14 repelling beads joined by 13 springs into a star with arms of 2, 2, 2, 2 and 5 springs

Classical beads a to n move in a plane. Each of the springs ab, bc, cd, cf, ch, cj, de, fg, hi, jk, kl, lm, mn has the energy r²/2, and each of the 91 pairs of beads adds 1/r, r being their distance. Springs can cross. Enclose the lowest energy E₀.

Bounds are rounded outwards (lower ones down, upper ones up), the best c down, and energies in other dimensions up. Unless stated otherwise, gaps come from the printed bounds.

For any w > 0, 1/r ≥ m(w) − wr²/2 with m = (3/2)w^(1/3), and equality at w = 1/r³. Giving each pair a weight w leaves Σ m(w) plus a quadratic form in the positions, with the matrix Ω = L − L(w), where L is the springs' graph Laplacian and L(w) that of the weights. So Ω ⪰ 0 proves E₀ ≥ Σ m(w).

Equal weights. The degrees are 1, 2, 5, 2, 1, 2, 1, 2, 1, 2, 2, 2, 2, 1, and det(λ − L) = λ(λ − 2)(λ² − 3λ + 1)³(λ⁶ − 15λ⁵ + 81λ⁴ − 196λ³ + 211λ² − 85λ + 7). Its lowest nonzero root, 0.10898, must cover the eigenvalue 14w of L(w), so w = 0.007784 (rounded down) and E₀ ≥ 27.05.

Paths. There are 13, 18, 23, 16, 9, 8, 4 pairs at graph distances D = 1, 2, 3, 4, 5, 6, 7. Try w = c/D³. By Cauchy–Schwarz a pair's r² is at most D times the sum of r² along a shortest path, so it loads each spring there by c/D², shared equally among such paths. The loads, divided by c, are
cj: 1 + 5/4 + 9/9 + 9/16 + 9/25 + 8/36 + 4/49 = 4.4764
bc cd cf ch: 1 + 5/4 + 8/9 + 5/16 + 2/25 + 2/36 + 1/49 = 3.6074
jk: 1 + 2/4 + 6/9 + 10/16 + 9/25 + 8/36 + 4/49 = 3.4555
kl: 1 + 2/4 + 3/9 + 6/16 + 9/25 + 8/36 + 4/49 = 2.8722
lm: 1 + 2/4 + 2/9 + 2/16 + 5/25 + 8/36 + 4/49 = 2.3511
ab de fg hi: 1 + 1/4 + 4/9 + 4/16 + 1/25 + 1/36 + 1/49 = 2.0326
mn: 1 + 1/4 + 1/9 + 1/16 + 1/25 + 4/36 + 4/49 = 1.6564
Loads up to 1 keep Ω ⪰ 0, so c ≈ 0.2234. The unrounded c gives m ≈ 0.9102, 0.4551, 0.3034, 0.2275, 0.1820, 0.1517, 0.1300 and E₀ ≥ 34.01. Testing Ω directly allows c = 0.3309, for 38.77.

Free weights. E is convex in the Gram matrix of the beads, so its minimum in 13 dimensions is easy to find, and its unrounded distances give the best w, here rounded down.
pairs | D | r | w | m | r in 2D
ab de fg hi | 1 | 1.233 | 0.533 | 1.2162 | 1.24–1.26
bc cd cf ch | 1 | 1.630 | 0.23 | 0.9190 | 1.60–1.68
cj | 1 | 1.867 | 0.153 | 0.8023 | 1.93
jk | 1 | 1.575 | 0.256 | 0.9524 | 1.60
kl | 1 | 1.435 | 0.338 | 1.0449 | 1.45
lm | 1 | 1.322 | 0.432 | 1.1339 | 1.33
mn | 1 | 1.149 | 0.658 | 1.3047 | 1.15
ac ce cg ci | 2 | 2.863 | 0.0426 | 0.5239 | 2.84–2.94
bd bf bh df dh fh | 2 | 2.528 | 0.0618 | 0.5930 | 1.88–3.10
bj dj fj hj | 2 | 2.837 | 0.0437 | 0.5283 | 2.19–3.45
ck | 2 | 3.442 | 0.0245 | 0.4357 | 3.53
jl | 2 | 3.010 | 0.0366 | 0.4980 | 3.05
km | 2 | 2.757 | 0.0477 | 0.5440 | 2.77
ln | 2 | 2.471 | 0.0662 | 0.6068 | 2.48
ad af ah be bg bi dg di ef eh fi gh | 3 | 3.563 | 0.0221 | 0.4209 | 2.71–4.33
aj ej gj ij | 3 | 3.895 | 0.0169 | 0.3849 | 3.08–4.67
bk dk fk hk | 3 | 4.245 | 0.013 | 0.3527 | 3.51–5.01
cl | 3 | 4.877 | 0.00862 | 0.3076 | 4.97
jm | 3 | 4.332 | 0.0123 | 0.3463 | 4.37
kn | 3 | 3.906 | 0.0167 | 0.3834 | 3.92
ae ag ai eg ei gi | 4 | 4.419 | 0.0115 | 0.3386 | 3.25–5.55
ak ek gk ik | 4 | 5.146 | 0.00733 | 0.2914 | 4.04–6.19
bl dl fl hl | 4 | 5.605 | 0.00567 | 0.2675 | 4.85–6.44
cm | 4 | 6.199 | 0.00419 | 0.2418 | 6.30
jn | 4 | 5.481 | 0.00607 | 0.2736 | 5.53
al el gl il | 5 | 6.411 | 0.00379 | 0.2339 | 5.18–7.60
bm dm fm hm | 5 | 6.885 | 0.00306 | 0.2178 | 6.12–7.75
cn | 5 | 7.348 | 0.00252 | 0.2041 | 7.45
am em gm im | 6 | 7.629 | 0.00225 | 0.1966 | 6.34–8.90
bn dn fn hn | 6 | 8.009 | 0.00194 | 0.1871 | 7.24–8.90
an en gn in | 7 | 8.713 | 0.00151 | 0.1721 | 7.39–10.03
Ω has the diagonal 0.292, 0.918, 3.717, 0.918, 0.292, 0.918, 0.292, 0.918, 0.292, 1.294, 1.236, 1.081, 0.825, 0.237, and exact elimination finds only the positive pivots 0.292, 0.171, 0.823, 0.691, 0.002, 0.650, 0.001, 0.582, 0.001, 0.319, 0.259, 0.166, 0.02. So E₀ ≥ 41.68. Weights of 14 digits (0.02 s) give 41.71, and with the best of 150 descents in 2D,
41.71 ≤ E₀ ≤ 42.70.

Relative to the upper bound, the gap is 37% with equal weights, 20% with paths, 9.2% with the best c and 2.3% with free weights. The relaxed optimum spans 4 dimensions (numerically), with Σx² = 113, 13.0, 13.0, 13.0 along its principal axes. The trial has Σx² = 129, 27.3. Of the gap, from unrounded values, 0.3% is the quadratic form Ω, and the tangents lose 99.7%, led by the rows of ad (24.0%), bd (22.0%) and ae (13.5%). The best energies found in 1D (77.75) and in 3D (41.98) obey the same bound.